Choosing moments to bound the energy of a nine-site piece of the square lattice in the Hubbard model

The sites, with one orbital each, lie on a square grid:

 1   2   3
     4   5   6
         7   8   9

The 10 nearest-neighbour bonds are 1–2–3, 4–5–6, 7–8–9, 2–4, 3–5, 5–7 and 6–8. The Hamiltonian is H = −t Σ hᵢⱼ + U Σ nᵢ↑nᵢ↓, where hᵢⱼ = Σσ (c†ᵢσ cⱼσ + h.c.) hops along a bond. Here t = 1 and U = 8, so energies are in units of t.

E₀ is the lowest energy of this finite lattice model with nine electrons. Which of nine families of constraints raise a lower bound on it most?

Bounds are rounded outwards (lower ones down, upper ones up), and in the table of candidates, shares between 1.5% and 2% are rounded down. Unless stated otherwise, gaps and percentages come from the printed numbers.

The one-electron levels are ±2.524, ±1.732, ±0.792 and 0 (three times), so nine free electrons leave an open shell, with three in the three orbitals at 0, at a total of −10.10. With the interaction, the best determinant found, with Sᶻ = 3/2, gives E₀ ≤ −2.409, and a Lanczos vector of spin 3/2 over 15,876 determinants gives E₀ ≤ −2.932. Their difference, 0.523, serves as the correlation energy.

A ground state chosen with total Sᶻ = ½ makes the matrix ⟨A†B⟩ positive semidefinite for A, B in any list of operators, and has ⟨A†(Σnᵢ − 9)⟩ = ⟨A†(Sᶻ − ½)⟩ = 0, so the least ⟨H⟩ under these conditions is a lower bound. The first list has 1, cᵢσ, nᵢ, nᵢ↑nᵢ↓, cᵢ↑cᵢ↓, the spins Sᵢ and their adjoints. Averaging over particle–hole conjugation and the eight permutations of the sites that preserve H leaves 108 unknown moments, and the bound is −10.098, which up to rounding is no better than dropping the interaction. No state has the optimal moments found. They make site 2 empty, single and double with probabilities p₀ = 0.000, p₁ = 1.000 and p₂ = 0.000, for which Cauchy–Schwarz limits √(⟨h₁₂⟩² + ⟨h₂₃⟩² + ⟨h₂₄⟩²) to √(8p₁)(√p₀ + √p₂) = 0.00, yet they have √(1.482² + 0.879² + 0.879²) = 1.93.

At site 2 the equations of motion are
  [c₂↑, H] = −c₁↑ − c₃↑ − c₄↑ + 8n₂↓c₂↑,
  [n₂↓c₂↑, H] = 8n₂↓c₂↑ − (n₂↓c₁↑ − S⁻₂c₁↓ + c†₁↓c₂↑c₂↓) − (n₂↓c₃↑ − S⁻₂c₃↓ + c†₃↓c₂↑c₂↓) − (n₂↓c₄↑ − S⁻₂c₄↓ + c†₄↓c₂↑c₂↓).
They suggest some of these nine candidates, each taken together with adjoints, spin-rotated images and i ↔ j:
- Hubbard operators: nᵢ↓cᵢ↑ on the 9 sites
- bond hops: c†ᵢσ cⱼσ′ on the 10 bonds
- bond pairs: cᵢσ cⱼσ′ on the 10 bonds
- spin-dressed electrons: Sᶻᵢcⱼ↑ + S⁻ᵢcⱼ↓ on the 10 bonds
- charge-dressed electrons: nᵢcⱼ↑ on the 10 bonds
- spin-3/2 operators: S⁺ᵢcⱼ↓ on the 10 bonds
- spin twists: Sᵢ×Sⱼ on the 10 bonds
- distant spin dressings: Sᶻᵢcₖ↑ + S⁻ᵢcₖ↓ on the 12 pairs i, k two bonds apart
- three-site density matrices: ρ ⪰ 0 on the 16 connected triples

Each round tries every candidate left. The table gives the share of the remaining gap that it closes, and the best is kept. A row ends when its family is kept. We stop after six rounds. Figures for sets whose bounds aren't printed use unrounded values.

candidate | round 1 | round 2 | round 3 | round 4 | round 5 | round 6
Hubbard operators | 86%
bond hops | 78% | 1% | 9% | <0.1% | 0.1% | 1%
bond pairs | 61% | 0% | 0% | 0% | 0% | 1%
spin-dressed electrons | 0% | 65%
charge-dressed electrons | 72% | 13% | 3% | 4%
spin-3/2 operators | 0% | 0.1% | 41% | 3% | 3% | 5%
spin twists | 0% | 0% | 30% | 0.2% | 0.2% | 1.7%
distant spin dressings | 0% | 27% | 62%
three-site density matrices | 78% | 35% | 57% | 3% | 9%

round | added | moments | largest block | seconds for the kept set | E₀ ≥ | gap/correlation energy
1 | Hubbard operators | 143 | 8 | 0.06 | −3.955 | 196%
2 | spin-dressed electrons | 259 | 14 | 0.1 | −3.294 | 69%
3 | distant spin dressings | 450 | 21 | 0.4 | −3.070 | 26%
4 | charge-dressed electrons | 665 | 27 | 0.7 | −3.065 | 25%
5 | three-site density matrices | 880 | 27 | 1.7 | −3.053 | 23%
6 | spin-3/2 operators | 1109 | 33 | 3.2 | −3.047 | 22%

The spin-dressed electrons work together with the Hubbard operators: they raise the bound by under 0.001 in round 1, but by 0.661 in round 2. Once the Hubbard operators are in, the gain from three-site density matrices falls from 5.608 to 0.356. Leaving one family out of the final set multiplies its gap by 4.8 (Hubbard operators), 3.9 (spin-dressed electrons), 1.22 (distant spin dressings), 1.12 (charge-dressed electrons), 1.12 (three-site density matrices) and 1.05 (spin-3/2 operators).

Here are some uncertified moments of the optima found, beside the symmetry-averaged trial state's. Spin correlations are left out where the energy needn't fix them yet.

moment | round 1 | round 2 | round 6 | trial state
⟨n₁↑n₁↓⟩ | 0.020 | 0.021 | 0.021 | 0.020
⟨n₂↑n₂↓⟩ | 0.055 | 0.050 | 0.049 | 0.047
⟨n₃↑n₃↓⟩ | 0.033 | 0.033 | 0.032 | 0.030
⟨n₅↑n₅↓⟩ | 0.064 | 0.058 | 0.058 | 0.056
⟨h₁₂⟩ | 0.750 | 0.680 | 0.679 | 0.664
⟨h₂₃⟩ | 0.670 | 0.588 | 0.532 | 0.514
⟨h₃₅⟩ | 0.636 | 0.555 | 0.539 | 0.510
⟨S₁·S₂⟩ | – | −0.472 | −0.460 | −0.447
⟨S₂·S₃⟩ | – | −0.387 | −0.300 | −0.318
⟨S₃·S₅⟩ | – | −0.341 | −0.305 | −0.310

With the multipliers checked in interval arithmetic, the families kept give −3.047 ≤ E₀ ≤ −2.932. For other values of U, here is the bracket with the first list and Hubbard operators, and the share of it that one more family closes.

U | −8 | −2 | 1 | 2 | 4 | 16
E₀ ≤ | −36.534 | −15.573 | −8.386 | −6.965 | −4.936 | −1.561
E₀ ≥ | −38.280 | −16.339 | −8.720 | −7.593 | −5.919 | −2.277
bond hops | 3% | 2% | 0% | 0% | 0.1% | 1%
bond pairs | 0% | 0% | 0% | 0% | 0% | 0.1%
spin-dressed electrons | 11% | 10% | 69% | 67% | 63% | 68%
charge-dressed electrons | 33% | 22% | 8% | 9% | 11% | 13%
spin-3/2 operators | 2% | 0.4% | 0.2% | 0.1% | 0.1% | 0.2%
spin twists | 0% | 0% | 0% | 0% | 0% | 0%
distant spin dressings | 15% | 24% | 63% | 55% | 41% | 14%
three-site density matrices | 53% | 40% | 33% | 30% | 31% | 38%